Frustrated array of π junctions on the breathing kagome lattice: moment bootstrap

On the infinite breathing kagome lattice (up and down triangles share corners), each site has a phase θ and an integer charge n = −i∂/∂θ. A site has 2 up bonds and 2 down bonds. With θ_ij = θ_i − θ_j,
H = ½ Σ n_i² + Σ_up cos θ_ij + ½ Σ_down cos θ_ij.
Bound the ground-state energy per site, e.

Bounds and proved ranges are rounded outwards (lower ends down, upper ends up). Gaps come from the rounded bounds.

A first lower bound is an uncertainty relation. Let C + iS = −Σ_up exp i(θ − θ_j) − ½ Σ_down exp i(θ − θ_j) around a site, so that C² + S² ≤ 9. For A = n − i(1/3)S, A†A ≥ 0 reads n² ≥ (1/3)C − (1/9)S². A site's energy is at least ½n² − ½C ≥ (1/18)C² − (1/3)C − 1/2, so e ≥ −1.

Trial states give the upper bounds −0.207 from a mean-field product with |⟨exp iθ⟩| = 0.76; −0.244 from a product of clusters of 3 sites.

The bootstrap works with the moments of a large periodic lattice's ground state, which stays a ground state when averaged over the space group, complex conjugation, the global phase and (θ, n) → (−θ, −n). Let 1 be a neighbour of site 0 across an up bond and 2 be a neighbour across a down bond, with a prime for another such neighbour, and average over the choices. Products are Weyl-ordered. Then
e = ½⟨n²⟩ + ⟨cos(θ₀ − θ₁)⟩ + ½⟨cos(θ₀ − θ₂)⟩.
Minimizing this under constraints that the ground state obeys gives a lower bound. For any operators O, the matrix ⟨O†O′⟩ is positive (positivity), and ⟨[H, O]⟩ = 0 (stationarity). As no O can lower the energy, the matrix G(O, O′) = ½⟨O†[H, O′] + O′†[H, O]⟩ is positive too (stability). For example,
⟨[H, n₀ exp i(θ₀ − θ₁)]⟩ = 1/2 + ½⟨cos(θ₁ − θ₁′)⟩ + ½⟨cos(θ₁ − θ₂)⟩ − ⟨n₀n₁ cos(θ₀ − θ₁)⟩ + ⟨n₀² cos(θ₀ − θ₁)⟩ − ½⟨cos(2θ₀ − 2θ₁)⟩ − ½⟨cos(2θ₀ − θ₁ − θ₁′)⟩ − ½⟨cos(2θ₀ − θ₁ − θ₂)⟩ = 0
⟨[H, n₀ exp i(θ₀ − θ₂)]⟩ = 1/4 + ⟨cos(θ₁ − θ₂)⟩ + ¼⟨cos(θ₂ − θ₂′)⟩ − ⟨n₀n₂ cos(θ₀ − θ₂)⟩ + ⟨n₀² cos(θ₀ − θ₂)⟩ − ¼⟨cos(2θ₀ − 2θ₂)⟩ − ⟨cos(2θ₀ − θ₁ − θ₂)⟩ − ¼⟨cos(2θ₀ − θ₂ − θ₂′)⟩ = 0
G(n, n) = −⟨cos(θ₀ − θ₁)⟩ − ½⟨cos(θ₀ − θ₂)⟩
G(exp(iθ), exp(iθ)) = 1/2
G(n exp(iθ), n exp(iθ)) = 1/8 + (3/2)⟨n²⟩ − ⟨cos(θ₀ − θ₁)⟩ − ½⟨cos(θ₀ − θ₂)⟩
G(exp(iθ), n exp(iθ)) = 1/4 + ⟨n²⟩

The first rung is positivity for the operators 1, n₀, and n_j and exp ±iθ_0j for the 4 neighbours j of site 0. Later rungs add stationarity and stability, which grow with the moments in use, and these groups of operators (not counting any that the first rung has):
phases (27 operators): exp iθ within three steps
far (28 operators): n and exp iθ_ij on bonds with an end within one step
two-step (28 operators): exp iθ_ik for two-step paths ijk that contain site 0
doubles (44 operators): exp 2iθ_ij on bonds at site 0, and exp ±i(θ_ji + θ_jk) for paths ijk that contain site 0
kicks (26 operators): exp iθ_i times 1, n_i, n_j or exp iθ_ij on the same bonds
currents (16 operators): n_i exp ±iθ_ij there
Each dual certificate is checked in interval arithmetic. Its residual is controlled by a priori bounds from ⟨n²⟩ ≤ 3.1, which holds because e is at most the energy of n = 0.

Each row keeps the earlier constraints. Where there was a choice, the first column shows the gap that each candidate would leave, and the best was taken. Gaps to −0.244 are relative to the best trial state's gain over the state n = 0, which is 0.244.
gap if added | added | moments | largest matrix | e ≥ | gap | seconds (other candidates excluded)
– | first rung | 15 | 14 | −0.440 | 80% | 0.01
phases 80%, far 76%, two-step 66%, doubles 51%, kicks 54%, currents 54%, stationarity 80%, stability 80% | doubles | 201 | 58 | −0.368 | 51% | 0.07
phases 51%, far 43%, two-step 41%, kicks 45%, currents 39%, stationarity 51%, stability 51% | currents | 243 | 74 | −0.338 | 39% | 0.1
phases 39%, far 35%, two-step 34%, kicks 39%, stationarity 38%, stability 38% | two-step | 453 | 102 | −0.327 | 34% | 0.3
phases 34%, far 33%, kicks 34%, stationarity 34%, stability 34% | far | 610 | 126 | −0.325 | 33% | 0.6
phases 33%, kicks 33%, stationarity 33%, stability 33% | stationarity | 610 | 126 | −0.324 | 33% | 0.8
phases 33%, kicks 33%, stability 32% | stability | 1202 | 126 | −0.323 | 32% | 3
phases 32%, kicks 32% | phases | 1216 | 126 | −0.323 | 32% | 3
– | kicks | 1464 | 126 | −0.322 | 32% | 5
The last rung has 153 stationarity equations. Its gap is 36% without currents, 35% without doubles, 33% without two-step, 33% without far, 33% without stability, 33% without stationarity and still 32% without kicks or without phases.

Some optimal moments of the first and last rungs follow. They are uncertified, and quantities at an optimum use their unrounded values. Extremizing a moment on the last rung, with the energy held below the best trial state's, proves a range for it. A dash marks a first-rung moment that isn't in e, or a range that wasn't calculated.
moment | first rung | last rung | proved range
⟨n²⟩ | 0.24 | 0.30 | 0.17 to 0.56
⟨cos(θ₀ − θ₁)⟩ | −0.37 | −0.32 | −0.36 to −0.23
⟨cos(θ₀ − θ₂)⟩ | −0.37 | −0.30 | −0.35 to −0.10
⟨n₀n₁⟩ | – | −0.087 | –
⟨cos(2θ₀ − 2θ₁)⟩ | – | −0.039 | –
At the last optimum, G(exp(iθ), n exp(iθ))² ≤ G(exp(iθ), exp(iθ)) G(n exp(iθ), n exp(iθ)) reads 0.552² ≤ 0.500 × 1.05. In all, −0.322 ≤ e ≤ −0.244. Fitted to the last rung's moments, the operator A ≈ n₀ + 0.55i Σ_up sin θ_0j + 0.37i Σ_down sin θ_0j + 0.049i Σ_up sin 2θ_0j + 0.042i Σ_down sin 2θ_0j has ⟨A†A⟩ = 0.0058 before rounding, against 0.30 for its first term alone, so its square is a nearly tight constraint.

With doubles, currents, two-step, far and stationarity added, at other Josephson couplings:
factor | e ≥ | trial state's e | ⟨n²⟩
1/4 | −0.0334 | −0.0240 | 0.038 to 0.108
1/2 | −0.112 | −0.076 | 0.08 to 0.30
2 | −0.837 | −0.740 | 0.36 to 0.87
4 | −2.00 | −1.89 | 0.69 to 1.25